Two qubits with XY exchange, and one mode with rotating-wave coupling

With Pauli matrices X, Y, Z and an untruncated oscillator a, in units of a's quantum,
H = 0.25(Z₁ + Z₂) − 0.25(X₁X₂ + Y₁Y₂) + a†a + [(0.4(X₁ − X₂) − 0.4i(Y₁ − Y₂))a† + h.c.].
Bound the ground energy E from below, by sums of squares and by constraints on the ground state's moments.

Bounds are rounded outwards (lower ones down, upper ones up). Gaps and percentages come from the printed numbers.

H is real and commutes with Z₁Z₂(−1)^(a†a) and the relabelling (2 → 1, 1 → 2, a → −a). A Ritz state with up to 2 quanta gives E ≤ −0.71259703, which is S ≈ 0.213 below the uncoupled level at −0.500. Dropping the square A†A with A = 0.4(X₁ − X₂) − 0.4i(Y₁ − Y₂) + a leaves −0.64 − 0.07(Z₁ + Z₂) + 0.07(X₁X₂ + Y₁Y₂), so E ≥ −0.7800, a gap of 0.32 S.

Any other squares A†A may be dropped too, if what remains acts on the qubits alone. Letting A combine a, a† and qubit operators of the same symmetry gives −0.7425, closing 56% of that gap. No single further pair of terms, a symmetrized Pauli operator times a lowering and a raising operator, gains much.

Allowing every A that is linear in the oscillator is the same as minimizing ⟨H⟩ over moments of degree 2 with all ⟨A†A⟩ ≥ 0, and gives −0.71259704. An eigenstate also has ⟨[H, O]⟩ = 0.
A ground state has ⟨O†[H, O]⟩ ≥ 0 as well, since O cannot lower its energy. One case limits the fourth moment:
O = a²: ⟨0.8(X₁a†²a − X₂a†²a) − 0.8i(Y₁a†²a − Y₂a†²a) + 2a†²a²⟩ ≤ 0.

With O running over the products whose commutator fits the degree, and ⟨Oᵢ†[H, Oⱼ]⟩ a positive matrix, these constraints leave the bound at −0.71259704, a gap of 4.7e-8 S, both at degree 2 (19 moments, 20 ms) and at degree 4 (44 moments, 70 ms). The solver's residuals are bounded with the ground state's ‖aᵏψ‖ ≤ 1.6ᵏ, which follows from taking those powers for O. Maximizing ⟨H⟩ under all the constraints gives E ≤ −0.55 with no trial state.

With ⟨H⟩ held below the Ritz bound, the squares and commutators of degree 4, with the limits on fourth moments, enclose these moments of the equal mixture of ground states:
moment | optimum with squares of degree 2 (uncertified) | proved
⟨Z₁⟩ | 0.145 | [0.1452, 0.1453]
⟨X₁X₂⟩ | −0.418 | [−0.4179, −0.4177]
⟨Y₁Y₂⟩ | −0.418 | [−0.4179, −0.4177]
⟨X₁a⟩ | −0.578 | [−0.5778, −0.5777]
⟨iY₁a⟩ | −0.578 | [−0.5778, −0.5777]
⟨a²⟩ | within 1e-4 of 0 | [−0.0001, 0.0001]
⟨a†a⟩ | 0.855 | [0.8547, 0.8548]